How much frustration a ferromagnet on an eight-coordinated cubic net survives, J = (J₁, −1)

Spins 1/2 sit on an infinite eight-coordinated cubic net. Its 3D cell has six sites (A1 to A6), and A4(−1,0,0) is A4 shifted by (−1,0,0) cells. Each cell's 24 bonds form two symmetry classes:
class 1, J₁ > 0: A1–A2, A1–A4(−1,0,0), A1–A5, A1–A6, A2–A3(0,−1,0), A2–A4(1,0,0), A2–A5, A3–A4(1,1,0), A3–A5(0,−1,0), A3–A6(0,−1,−2), A4–A6(1,0,0), A5–A6(0,0,−2) (making separate nets)
class 2, J₂ = −1: A1–A2(−1,0,0), A1–A4, A1–A5(0,0,1), A1–A6(0,0,−1), A2–A3, A2–A4, A2–A5(0,−1,0), A3–A4(0,0,−1), A3–A5, A3–A6(1,0,−1), A4–A6(0,−1,−1), A5–A6(0,0,−1) (making a connected net)
H = Σ J Sᵢ·Sⱼ counts each bond once, with ħ = 1. Bound J₁*, the largest J₁ at which the fully polarized state is a ground state.

Bounds, including the single magnon's threshold, are rounded outwards (lower ones down, upper ones up), and a tiny safety margin can shift even round values. Gaps and percentages come from the printed bounds, but the figure after “at least” is the exact difference, rounded down.

Let p₁, p₂ average the singlet projector Π = 1/4 − S·S by class. A cell's energy exceeds the polarized state's by −12J₁p₁ + 12p₂. Three spins obey aΠ₁₂ + bΠ₂₃ ≥ Π₁₃/(1/a + 1/b) for a, b > 0, like conductances in series. The path A1–A4–A2 spans a class-1 bond. Sharing each ferromagnetic coupling among that path's symmetry copies gives 1/2 to each of its two class-2 bonds. So J₁* ≥ 1/(2 × 2) = 1/4.

To test a magnon, tilt the spins by small angles proportional to u = −1, 1, 1, 0, 0, 1 on A1, A2, A3, A4, A5, A6, changing sign with each step along the first, second or third axis. A bond's Π is then proportional to (Δu)², and by class Σ(Δu)² is 8 × 1² + 4 × 2² = 24 and 8 × 1² = 8. So J₁* ≤ 8/24 = 1/3 < 0.334.

Each of these optimized states lies below the polarized one for J₁ over its entry, by interval arithmetic.
state | J₁* ≤
twelve unentangled spins, repeated by (1,1,0) (1,0,1) (0,1,1), with p₁ = 0.38 | 0.334
two 12-site clusters, repeated by (1,1,2) (1,−1,0) (0,1,−1), with p₁ = 0.39 | 0.318
two 12-site clusters joined by eight 3-site gates, repeated by (1,1,2) (1,−1,0) (0,1,−1), with p₁ = 0.40 | 0.312
A search for compact bound states of two, three or four magnons found none that beats one magnon.

Spread the coefficients of −12J₁p₁ + 12p₂ over a cluster to make an operator W, perhaps with added terms whose weights cancel over equivalent places. If W ≥ 0, then summing its symmetry copies shows that no state lies below the polarized one, so J₁* ≥ J₁. Here are six of 46 clusters tried with tuned weights, each the best trade-off of bound and simplicity in its size range, except V, picked as a weaker contrast:
I, a triangle: A1, A2, A4
II, A1 with four of its eight neighbours and two further sites: A1, A4, A2(−1,0,0), A5(0,0,1), A6(0,0,−1), A3(−1,0,0), A3(0,0,1)
III, a class-2 bond with eight of its twelve neighbours: A1, A2(−1,0,0), A4, A4(−1,0,0), A2, A1(−1,0,0), A5, A5(−1,0,0), A3(−1,0,0), A6(0,0,−1)
IV, a class-2 bond with ten of its twelve neighbours: A1, A2(−1,0,0), A4, A4(−1,0,0), A2, A1(−1,0,0), A5, A5(−1,0,0), A3(−1,0,0), A6(0,0,−1), A5(0,0,1), A5(−1,−1,0)
V, a class-2 square with eight of its 16 neighbours: A1, A4, A3(0,0,1), A5(0,0,1), A2, A6, A2(−1,0,0), A2(0,0,1), A6(1,0,0), A6(0,0,−1), A2(0,1,1), A6(0,−1,−1)
VI, a class-2 bond with its twelve neighbours: A1, A2(−1,0,0), A4, A4(−1,0,0), A6, A3(−1,−1,0), A5(0,0,1), A5(−1,−1,0), A3(−1,0,0), A6(0,0,−1), A5, A5(−1,0,0), A2, A1(−1,0,0)
The table has the best J₁ at which a search by Newton's method certified each, to 0.001, with the number of free weights in brackets.
cluster | sites | equal weights | tuned weights | added pair terms | added four-site terms | gap relative to 0.312 | seconds
I | 3 | 0.249 | none free | none free | not run | 20% | <0.1
II | 7 | 0.124 | 0.249 (1) | 0.249 (2) | none free | 20% | 0.2
III | 10 | 0.127 | 0.251 (8) | 0.251 (12) | 0.252 (45) | 19% | 10
IV | 12 | 0.126 | 0.251 (10) | 0.253 (21) | not run | 19% | 12
V | 12 | 0.222 | 0.249 (1) | 0.249 (2) | not run | 20% | 2
VI | 14 | 0.110 | 0.253 (13) | 0.262 (33) | not run | 16% | 42

At J₁ = 0.25, number the sites of III from 1 to 10 and share out these weights evenly:
Π, class 1, total −3: −1.31 over 1–4, 2–3; −0.81 over 1–5, 2–6; −0.95 over 1–7, 2–8; 0.07 over 5–7, 6–8
Π, class 2, total 12: 2.49 over 1–2; 4.13 over 1–3, 2–4; 1.85 over 1–10, 2–9; 1.56 over 3–5, 4–6; 1.86 over 7–10, 8–9; 0.11 over 9–10
Interval Cholesky factorization proves W ≥ 0.0013 outside the polarized multiplet, where it vanishes, so J₁* ≥ 0.25. The table's 0.251 comes from a separate certificate at that J₁, with the weights tuned to seven decimals.

The best lower bound is the table's entry for VI with added pair terms, whose certificate isn't printed. So 0.262 ≤ J₁* ≤ 0.312. Cluster VI closes 19% of the distance from 0.25 to 0.312. The softest single magnon found would put the threshold at 0.334, which the state of two 12-site clusters joined by eight 3-site gates proves too high by at least 0.021.